CH₃⁸⁺ as a rectangle: a lower bound from the local energy of a combination of Slater functions

An electron moves around these fixed nuclei, with positions (x, y, z) in bohr:
  1: charge 6 at (0.003, 0.002, 0)
  2: charge 1 at (0.003, −0.238, 0)
  3: charge 1 at (−0.333, 0.002, 0)
  4: charge 1 at (−0.333, −0.238, 0)
E is the ground-state energy. In atomic units, without the constant repulsion between the nuclei, H = −∇²/2 + V, where V is the sum over the nuclei of −(charge)/(distance from the nucleus). Write Δ for ∇².
A variational calculation with many Gaussians gives E ≈ −27.170 (computed). The task is to prove a lower bound without a basis set.

Terms that are alike share a coefficient, and are written as sums:
  Σ is over all the nuclei
  Σ_A is over nucleus 1
  Σ_B is over nucleus 2
  Σ_L is over the pair (3, 4), 0.24 apart
  Σ_M is over the pair (1, 3), 0.34 apart
  Σ_O is over the pair (1, 4), 0.41 apart
  Σ_P is over the pair (2, 3), 0.41 apart
Inside a sum, a is the electron's distance from the first nucleus and b from the second. So |∇a| = 1 and Δa = 2/a, and c = ∇a·∇b is the cosine of the angle between the directions to the two nuclei. Also r² = x² + y² + z².

For a positive function P, which may have cusps but no kink across a surface, the local energy of φ = P is
  W = Hφ/φ = V − ΔP/(2P).
For any state ψ, integration by parts gives ⟨ψ|H − W|ψ⟩ = ∫|∇ψ − ψ∇φ/φ|²/2 ≥ 0, so E ≥ inf W (Barta's inequality). If P is a linear combination of fixed functions, W ≥ a given bound is one linear constraint on the coefficients for each point, so the best bound comes from linear programs, and needs no integrals. Only a few constraints are active. Adding a multiple of f to P changes W at the rate ((V − W)f − Δf/2)/P. The sum of these rates, weighted by the active constraints' Lagrange multipliers, is the rate at which the best bound starts to change, so it gives the coefficient's sign. The exception is an f that outgrows P far away, as a negative coefficient would then make P negative. Limits are for ε → 0⁺. Where W diverges, the constraint is that its leading coefficient is not negative, and the rates are those of that coefficient. The rates use the printed coefficients. Multipliers and optimized values are only computed. The multipliers add up to 1, apart from those where W diverges, and negligible ones are left out. “Proved” means that P > 0 and W ≥ the bound were verified for all configurations by interval arithmetic on boxes, with 1/r as a coordinate far away, and with each pole bounded through its coefficient. Proved bounds are rounded down, and the gaps and their percentages come from the bounds and E as printed.

Far away, W tends to −k²/2 if P falls off as exp(−kr), so the bound can only approach E if k ≤ √(−2E) ≈ 7.37. Start with equal orbitals on all the nuclei, P = Σ(exp(−7.1a)). At a nucleus, W has a pole with coefficient 7.1/P minus the charge. For one nucleus of each kind:
  nucleus 1: P ≈ 1.327, coefficient −0.650
  nucleus 2: P ≈ 1.327, coefficient 4.350
  nucleus 3: P ≈ 1.327, coefficient 4.350
  nucleus 4: P ≈ 1.327, coefficient 4.350
A negative pole leaves W unbounded below, so this gives no bound.

Each new term comes from a scan of simple ones, with exponents and constants sized from the variational calculation. Every candidate in turn is added, with all the coefficients roughly optimized, and is set aside if that fails or makes them very large. One of the rest is picked by how close its bound comes to the computed E, with a penalty for a long formula. The other candidates shown are sampled afterwards, favouring those that gain, but leaving out any that beat it or nearly tie. Pairs of the candidates shown are tried too, though some may be skipped. A pair is kept only if it looks clearly better than those tried that include the term picked and have no tiny coefficient. These tries are reported only when they are adopted.

Round 1. About 210 candidates are tried for a term βf, including these:
  f = Σ_O(exp(−7.1a)/(0.2 + b)), Δf = Σ_O((−14.2/(a(0.2 + b)) + 50.41/(0.2 + b) − 2/(b(0.2 + b)²) + 14.2c/(0.2 + b)² + 2/(0.2 + b)³) exp(−7.1a)).
  f = Σ_B(exp(−7.1a)), Δf = Σ_B((50.41 − 14.2/a) exp(−7.1a)).
  f = Σ_A(exp(−7.1a)), Δf = Σ_A((50.41 − 14.2/a) exp(−7.1a)).
  f = Σ_O(exp(−7.1a)/(0.5 + b)), Δf = Σ_O((−14.2/(a(0.5 + b)) + 50.41/(0.5 + b) − 2/(b(0.5 + b)²) + 14.2c/(0.5 + b)² + 2/(0.5 + b)³) exp(−7.1a)).
With all the coefficients optimized again:
  f | best β | bound
  Σ_O(exp(−7.1a)/(0.2 + b)) | 2.5 | −34
  Σ_B(exp(−7.1a)) | −0.94 | −43
  Σ_A(exp(−7.1a)) | 9.5 | −34
  Σ_O(exp(−7.1a)/(0.5 + b)) | 5.0 | −32
Keep Σ_O(exp(−7.1a)/(0.5 + b)), so that P = Σ(exp(−7.1a)) + β Σ_O(exp(−7.1a)/(0.5 + b)).
With β = 5, E ≥ −32 is proved, which leaves a gap of 4.8 to the computed E.
At the optimum, the active constraint is:
  (1) (0.2, −0.06, 0), 0.21 from nucleus 1: multiplier 1

Round 2. About 210 candidates are tried for a term γf, including these:
  f = z² exp(−7.1√(0.1 + r²))/(0.1 + r²), Δf = (2/(0.1 + r²) − 49.7z²/((0.1 + r²)√(0.1 + r²)) − 14z²/(0.1 + r²)² + 50.41r²z²/(0.1 + r²)² + 35.5r²z²/((0.1 + r²)²√(0.1 + r²)) + 8r²z²/(0.1 + r²)³) exp(−7.1√(0.1 + r²)).
  f = exp(−7.1√(0.05 + r²)), Δf = (50.41r²/(0.05 + r²) + 7.1r²/((0.05 + r²)√(0.05 + r²)) − 21.3/√(0.05 + r²)) exp(−7.1√(0.05 + r²)).
  f = z² exp(−7.1√(0.05 + r²))/(0.05 + r²), Δf = (2/(0.05 + r²) − 49.7z²/((0.05 + r²)√(0.05 + r²)) − 14z²/(0.05 + r²)² + 50.41r²z²/(0.05 + r²)² + 35.5r²z²/((0.05 + r²)²√(0.05 + r²)) + 8r²z²/(0.05 + r²)³) exp(−7.1√(0.05 + r²)).
  f = Σ_A(exp(−7.1a)).
With all the coefficients optimized again:
  f | rate at (1) | best γ | bound
  z² exp(−7.1√(0.1 + r²))/(0.1 + r²) | −0.31 | −0.20 | −31.9
  exp(−7.1√(0.05 + r²)) | 0.99 | 4.8 | −30.0
  z² exp(−7.1√(0.05 + r²))/(0.05 + r²) | −0.81 | −0.094 | −31.9
  Σ_A(exp(−7.1a)) | 0.71 | 6.3 | −30.8
Keep exp(−7.1√(0.05 + r²)), so that P = Σ(exp(−7.1a)) + β Σ_O(exp(−7.1a)/(0.5 + b)) + γ exp(−7.1√(0.05 + r²)).
With γ = 5 and β = 8, E ≥ −30.1 is proved, which leaves a gap of 2.9.
At the optimum, the active constraints are:
  (1) (−0.2, −0.16, 0.38), 0.41 from nucleus 4: multiplier 0.81
  (2) (0.06, 0.02, 0), 0.060 from nucleus 1: multiplier 0.19

Round 3. So far k = 7.1. Try other values in P = Σ(exp(−ka)) + β Σ_O(exp(−ka)/(0.5 + b)) + γ exp(−k√(0.05 + r²)), optimizing the coefficients for each:
  k = 5.3: no bound
  k = 5.8: no bound
  k = 6.4: −30.59
  k = 6.9: −29.96
  k = 7.1: −30.00
  k = 7.3: −30.54
Keep k = 6.9, so that P = Σ(exp(−6.9a)) + β Σ_O(exp(−6.9a)/(0.5 + b)) + γ exp(−6.9√(0.05 + r²)).
With γ = 4 and β = 9, E ≥ −30.1 is proved, which leaves a gap of 2.9.
At the optimum, the active constraints are:
  (1) (0.09, −0.14, 0), 0.13 from nucleus 2: multiplier 0.75
  (2) (0.07, 0.03, 0), 0.073 from nucleus 1: multiplier 0.25

Round 4. About 210 candidates are tried for a term δf, including these:
  f = Σ_M(a² exp(−6.9b)), Δf = Σ_M((6 − 13.8a²/b + 47.61a² − 27.6ac) exp(−6.9b)). It outgrows P far away, so δ ≥ 0.
  f = Σ_M((a² − b²) exp(−10a)), Δf = Σ_M((−60a + 20b²/a + 100a² − 100b² + 40bc) exp(−10a)).
  f = Σ_M((a − b) exp(−6.9a)), Δf = Σ_M((2/a − 13.8(a − b)/a − 2/b + 13.8(c − 1) + 47.61(a − b)) exp(−6.9a)).
  f = Σ_P((b − a) exp(−6.9b)), Δf = Σ_P((−2/a + 2/b − 13.8(b − a)/b + 13.8(c − 1) + 47.61(b − a)) exp(−6.9b)).
  f = Σ_B(a² exp(−6.9a)), Δf = Σ_B((6 − 41.4a + 47.61a²) exp(−6.9a)). It outgrows P far away, so δ ≥ 0.
  f = Σ_O(exp(−10a − 10b)), Δf = Σ_O((−20/a − 20/b + 200 + 200c) exp(−10a − 10b)).
  f = Σ_L(exp(−6.9b)/(0.5 + a)), Δf = Σ_L((−13.8/(b(0.5 + a)) + 47.61/(0.5 + a) − 2/(a(0.5 + a)²) + 13.8c/(0.5 + a)² + 2/(0.5 + a)³) exp(−6.9b)).
With all the coefficients optimized again:
  f | rates at (1), (2) | weighted sum | best δ | bound
  Σ_M(a² exp(−6.9b)) | −0.020, −0.021 | −0.020 | no gain (meaning under about 1% of what is left to gain)
  Σ_M((a² − b²) exp(−10a)) | −0.089, −0.70 | −0.24 | −4.7 | −29.26
  Σ_M((a − b) exp(−6.9a)) | −0.14, −1.2 | −0.41 | −1.5 | −29.46
  Σ_P((b − a) exp(−6.9b)) | 0.012, −0.023 | 0.0033 | no gain
  Σ_B(a² exp(−6.9a)) | −0.092, −0.077 | −0.088 | no gain
  Σ_O(exp(−10a − 10b)) | −0.037, −0.054 | −0.041 | −20 | −29.19
  Σ_L(exp(−6.9b)/(0.5 + a)) | −0.37, −0.41 | −0.38 | −0.59 | −29.75
Keep Σ_O(exp(−10a − 10b)), so that P = Σ(exp(−6.9a)) + β Σ_O(exp(−6.9a)/(0.5 + b)) + γ exp(−6.9√(0.05 + r²)) + δ Σ_O(exp(−10a − 10b)).
With δ = −20, γ = 5 and β = 10, E ≥ −29.3 is proved, which leaves a gap of 2.1.

So far, P = Σ(exp(−6.9a)) + 10 Σ_O(exp(−6.9a)/(0.5 + b)) + 5 exp(−6.9√(0.05 + r²)) − 20 Σ_O(exp(−10a − 10b))
gives E ≥ −29.3. The gap is 7.8% of the binding energy, −E.

The search went further. Those steps are left out, as each gained little or was not proved, but they did lead to a better bound. The best one proved is E ≥ −28.76, which leaves a gap of 1.6, and comes from
  P = Σ(exp(−6.9a)) + 7.2 Σ_O(exp(−6.9a)/(0.5 + b)) + 5 exp(−6.9√(0.05 + r²)) − 10 Σ_O(exp(−10a − 10b)) − 4 Σ_M((a² − b²) exp(−10a)) − 0.4 Σ_L(exp(−6.9b)/(0.5 + a)).